Ising model on the Cairo pentagonal lattice, with J₁, J₂, J₄ and h

The infinite Cairo pentagonal lattice has sites (0,0), (4,4) of type A and (1,−3), (−3,−1), (3,1), (−1,3) of type B, repeated with periods (8,0) and (0,8), with metric R² = x² + y². Each site has a spin σ = ±1, and H = Σ J σᵢσⱼ − Σ h σᵢ, counting each pair once, with couplings labelled by symmetry class.

class | R² | example | pairs per site
1 | 8 | (5,−1) to (3,1), B–B | 1/3
2 | 10 | (0,0) to (3,1), A–B | 4/3
4 | 26 | (0,0) to (1,5), A–B | 4/3

Bound the ground-state energy per site, E₀, for (J₁, J₂, J₄, h) = (3, −3, 1, 1), (−12, 7, −9, 2), (−10, −4, 5, 4), (2, 1, −1, 2), (6, 1, 1, 9) and (3, −2, −1, 1).

With spatial averages M = ⟨σ⟩ and C = ⟨σᵢσⱼ⟩, the energy per site is E = (1/3)J₁C₁ + (4/3)J₂C₂ + (4/3)J₄C₄ − (1/3)hM_A − (2/3)hM_B. An inequality that holds in every state of a small cluster can be averaged over all the cluster's symmetry images. That makes it a linear constraint on these moments in any configuration, periodic or not. Below, a, b, c, … are the values on a cluster's sites, in order, and brackets give the classes of their pairs. Each step adds a constraint that the last optimum violates, and minimizes E again. The steps were picked from a wider search, with the final certificate known.

For (3, −3, 1, 1), E = −(1/3)M_A − (2/3)M_B + C₁ − 4C₂ + (4/3)C₄. Term by term, E ≥ −22/3 at the moments (M_A, M_B, C₁, C₂, C₄) = (1, 1, −1, 1, −1).
On the pair a (0,0), b (1,5) [types AB; in class 4], L₁ = ⟨(1−a)(1−b)⟩ = 1 − M_A − M_B + C₄ ≥ 0. It was −2 at the last optimum; now linear programming gives E ≥ −20/3 at (−1, 1, −1, 1, −1).
On (5,−1), (3,1) [types BB; in class 1], L₂ = ⟨(1−a)(1−b)⟩ = 1 − 2M_B + C₁ ≥ 0. It was −2; now E ≥ −19/3 at (0, 0, −1, 1, −1).
On the 4-site cluster a (4,4), b (3,1), c (0,0), d (−1,3) [types ABAB; ab, bc, cd in class 2; da in 4], one of a = b, b = c, c = d, d ≠ a must fail. Their failure rates obey 3(1 − C₂)/2 + (1 + C₄)/2 ≥ 1, or L₃ = 2 − 3C₂ + C₄ ≥ 0. It was −2; now E ≥ −4 at (1, 0, −1, 1, 1).
On (0,0), (3,1) [types AB; in class 2], L₄ = ⟨(1−a)(1+b)⟩ = 1 − M_A + M_B − C₂ ≥ 0. It was −1; now E ≥ −23/6 at (1/2, 0, −1, 1/2, −1/2).
The certificate is E + 23/6 = (1/12)L₁ + (5/12)L₂ + (5/4)L₃ + (1/4)L₄ + (7/12)(1 + C₁), in which no term is negative. From above, a search of periodic cells suggests σ = −1 only at (−3,−1), (3,1), (7,3), (4,4), (1,5), with periods (8,8), (8,−8) (12-site cell). Per cell 4 of 4, 4 of 16 and 12 of 16 pairs are antiparallel, which matches the optimum, so E₀ = −23/6.
Relative to the ordering energy (a uniformly random configuration’s energy minus this one’s), 23/6, the gap went 91%, 74%, 65%, 4.3%, 0, and dropping one constraint reopens it to 1.4% (L₁), 22% (L₂), 65% (L₃) or 4.3% (L₄). For general couplings the multipliers are (4J₂ + 12J₄ + h)/12 on L₁, (5h − 4J₂ − 12J₄)/12 on L₂, (4J₄ − 4J₂ − h)/12 on L₃, (3h − 4J₂ − 12J₄)/12 on L₄ and (4J₁ + 4J₂ + 12J₄ − 5h)/12 on (1 + C₁). Varying J₄ alone, the proof holds for 11/12 ≤ J₄ ≤ 5/4.

For (−12, 7, −9, 2), E = −(2/3)M_A − (4/3)M_B − 4C₁ + (28/3)C₂ − 12C₄. With L₁ to L₄, E ≥ −82/3 at (1, 1, 1, −1, 1).
On the sites of L₄, L₅ = ⟨(1−a)(1−b)⟩ = 1 − M_A − M_B + C₂ ≥ 0. It was −2; now E ≥ −26 at (−1, 1, 1, −1, 1).
On the sites of L₁, L₆ = ⟨(1+a)(1−b)⟩ = 1 + M_A − M_B − C₄ ≥ 0. It was −2; now E ≥ −76/3 at (0, 0, 1, −1, 1).
On (5,−1), (0,0), (3,1) [types BAB; ac in 1; bc in 2; ab in 4], ⟨(b+c−a)²⟩ = 3 − 2C₁ + 2C₂ − 2C₄ ≥ 1, as the sum is odd, so L₇ = 1 − C₁ + C₂ − C₄ ≥ 0. It was −2; now E ≥ −52/3 at (0, 0, −1, −1, 1).
On a (0,0), b (5,−1), c (4,4), d (−1,3) [types ABAB; da in 2; ab, bc, cd in 4], one of a = b, b = c, c = d, d ≠ a must fail. Their failure rates obey 3(1 − C₄)/2 + (1 + C₂)/2 ≥ 1, or L₈ = 2 + C₂ − 3C₄ ≥ 0. It was −2; now E ≥ −110/9 at (−1/3, 1/3, −1/3, −1, 1/3).
On a (4,4), b (−1,3), c (0,0), d (3,1) [types ABAB; bc, cd, da in 2; ab in 4], one of a = b, b ≠ c, c ≠ d, d ≠ a must fail. Their failure rates obey (1 − C₄)/2 + 3(1 + C₂)/2 ≥ 1, or L₉ = 2 + 3C₂ − C₄ ≥ 0. It was −4/3; now E ≥ −34/3 at (0, 1/2, 0, −1/2, 1/2).
The certificate is E + 34/3 = L₅ + (1/3)L₆ + 4L₇ + (7/3)L₈ + (2/3)L₉. Take σ = −1 only where x + y ≡ 0, 6, 10 mod 16 (12-site cell). Per cell 2 of 4, 12 of 16 and 4 of 16 pairs are antiparallel, which matches the optimum, so E₀ = −34/3.
Relative to the ordering energy, 34/3, the gap went 141%, 129%, 124%, 53%, 7.8%, 0, and dropping one constraint reopens it to 5.9% (L₅), 35% (L₇), 27% (L₈) or 7.8% (L₉). Dropping just L₆ costs nothing. For general couplings the multipliers are h/2 on L₅, h/6 on L₆, −J₁/3 on L₇, (J₁ − 2J₂ − 6J₄)/12 on L₈ and (J₁ + 6J₂ + 2J₄ − 2h)/12 on L₉. Varying h alone, the proof holds for 0 ≤ h ≤ 6. Above 6 the structure is beaten by σ = +1 everywhere, with moments (1, 1, 1, 1, 1).

For (−10, −4, 5, 4), E = −(4/3)M_A − (8/3)M_B − (10/3)C₁ − (16/3)C₂ + (20/3)C₄. With L₁ to L₉, E ≥ −118/9 at (−1, 1, 1, 1/3, −1).
On the sites of L₄, L₁₀ = ⟨(1+a)(1−b)⟩ = 1 + M_A − M_B − C₂ ≥ 0. It was −4/3; now E ≥ −110/9 at (−1/3, 1/3, 1, 1/3, −1).
On the sites of L₇, (a+b−c)² ≥ 1 gives L₁₁ = 1 − C₁ − C₂ + C₄ ≥ 0. It was −4/3; now E ≥ −70/9 at (−1/3, 1/3, −1/3, 1/3, −1).
On a (0,0), b (−1,3), c (4,4), d (5,−1) [types ABAB; ab in 2; bc, cd, da in 4], one of a = b, b ≠ c, c ≠ d, d ≠ a must fail. Their failure rates obey (1 − C₂)/2 + 3(1 + C₄)/2 ≥ 1, or L₁₂ = 2 − C₂ + 3C₄ ≥ 0. It was −4/3; now E ≥ −22/3 at (0, 1/2, 0, 1/2, −1/2).
The certificate is E + 22/3 = 2L₁ + (1/3)L₃ + (2/3)L₁₀ + (10/3)L₁₁ + (1/3)L₁₂. Take σ = −1 only where x − y ≡ 0, 2, 14 mod 16 (12-site cell). Per cell 2 of 4, 4 of 16 and 12 of 16 pairs are antiparallel, which matches the optimum, so E₀ = −22/3.
Relative to the ordering energy, 22/3, the gap went 79%, 67%, 6.1%, 0, and dropping one constraint reopens it to 18% (L₁), 6.1% (L₃), 45% (L₁₁) or 6.1% (L₁₂). Dropping just L₁₀ costs nothing. The simpler choice of σ = +1 everywhere has moments (1, 1, 1, 1, 1), so the certificate's nonzero term is L₁₂ = 4, and it lies (1/3)·4 = 4/3 above the lower bound.

For (2, 1, −1, 2), E = −(2/3)M_A − (4/3)M_B + (2/3)C₁ + (4/3)C₂ − (4/3)C₄. With L₁ to L₁₂, E ≥ −7/3 at (1/2, 0, −1, −1/2, 1/2).
The certificate is E + 7/3 = (1/3)L₂ + (2/3)L₅ + (5/12)L₈ + (1/12)L₉ + (1/3)(1 + C₁). Take σ = −1 only at (5,−1), (0,0), (−5,1), (7,3), (1,5), with periods (8,8), (8,−8) (12-site cell). Per cell 4 of 4, 12 of 16 and 4 of 16 pairs are antiparallel, which matches the optimum, so E₀ = −7/3.
Relative to the ordering energy, 7/3, dropping one constraint reopens the gap to 14% (L₂), 14% (L₅), 24% (L₈) or 4.8% (L₉). As M_A = 1/2 + (1/2)L₂ − L₅ − (1/8)L₈ + (3/8)L₉ − (1/2)(1 + C₁), any configuration within ε of E₀ has 1/2 − (3/2)ε ≤ M_A ≤ 1/2 + (9/2)ε.

For (6, 1, 1, 9), E = −3M_A − 6M_B + 2C₁ + (4/3)C₂ + (4/3)C₄. With L₁ to L₁₂, E ≥ −5 at (1, 0, −1, 0, 0).
The certificate is E + 5 = (4/3)L₁ + (5/3)L₂ + (4/3)L₅ + (1/3)(1 − M_A) + (1/3)(1 + C₁). Take σ = −1 only where y ≡ 1 mod 4 (6-site cell). Per cell 2 of 2, 4 of 8 and 4 of 8 pairs are antiparallel, which matches the optimum, so E₀ = −5.
Relative to the ordering energy, 5, dropping one constraint reopens the gap to 20% (L₁), 67% (L₂) or 20% (L₅). For general couplings the multipliers are 4J₄/3 on L₁, (h − 2J₂ − 2J₄)/3 on L₂, 4J₂/3 on L₅, (h − 4J₂ − 4J₄)/3 on (1 − M_A) and (J₁ + 2J₂ + 2J₄ − h)/3 on (1 + C₁). Varying J₂ alone, the proof holds for 1/2 ≤ J₂ ≤ 5/4. Below 1/2 the structure is beaten by σ = +1 everywhere, with moments (1, 1, 1, 1, 1).

For (3, −2, −1, 1), E = −(1/3)M_A − (2/3)M_B + C₁ − (8/3)C₂ − (4/3)C₄. With L₁ to L₁₂, E ≥ −5 at (0, 0, −1, 1, 1).
On the sites of L₇, (a−b+c)² ≥ 1 gives L₁₃ = 1 + C₁ − C₂ − C₄ ≥ 0. It was −2; now E ≥ −4 at (1, 1, 1, 1, 1).
The certificate is E + 4 = (1/3)L₂ + (2/3)L₁₃ + (1/3)(1 − M_A) + 2(1 − C₂) + (2/3)(1 − C₄). Take σ = +1 everywhere. Per cell 0 of 2, 0 of 8 and 0 of 8 pairs are antiparallel, which matches the optimum, so E₀ = −4.
Relative to the ordering energy, 4, the gap went 25%, 0, and dropping one constraint reopens it to 25% (L₁₃). Dropping just L₂ costs nothing. As C₁ = 1 + L₁₃ − (1 − C₂) − (1 − C₄), and C₁ ≤ 1 always, any configuration within ε of E₀ has 1 − (3/2)ε ≤ C₁ ≤ 1.

The searches whose results were kept took 0.3 s.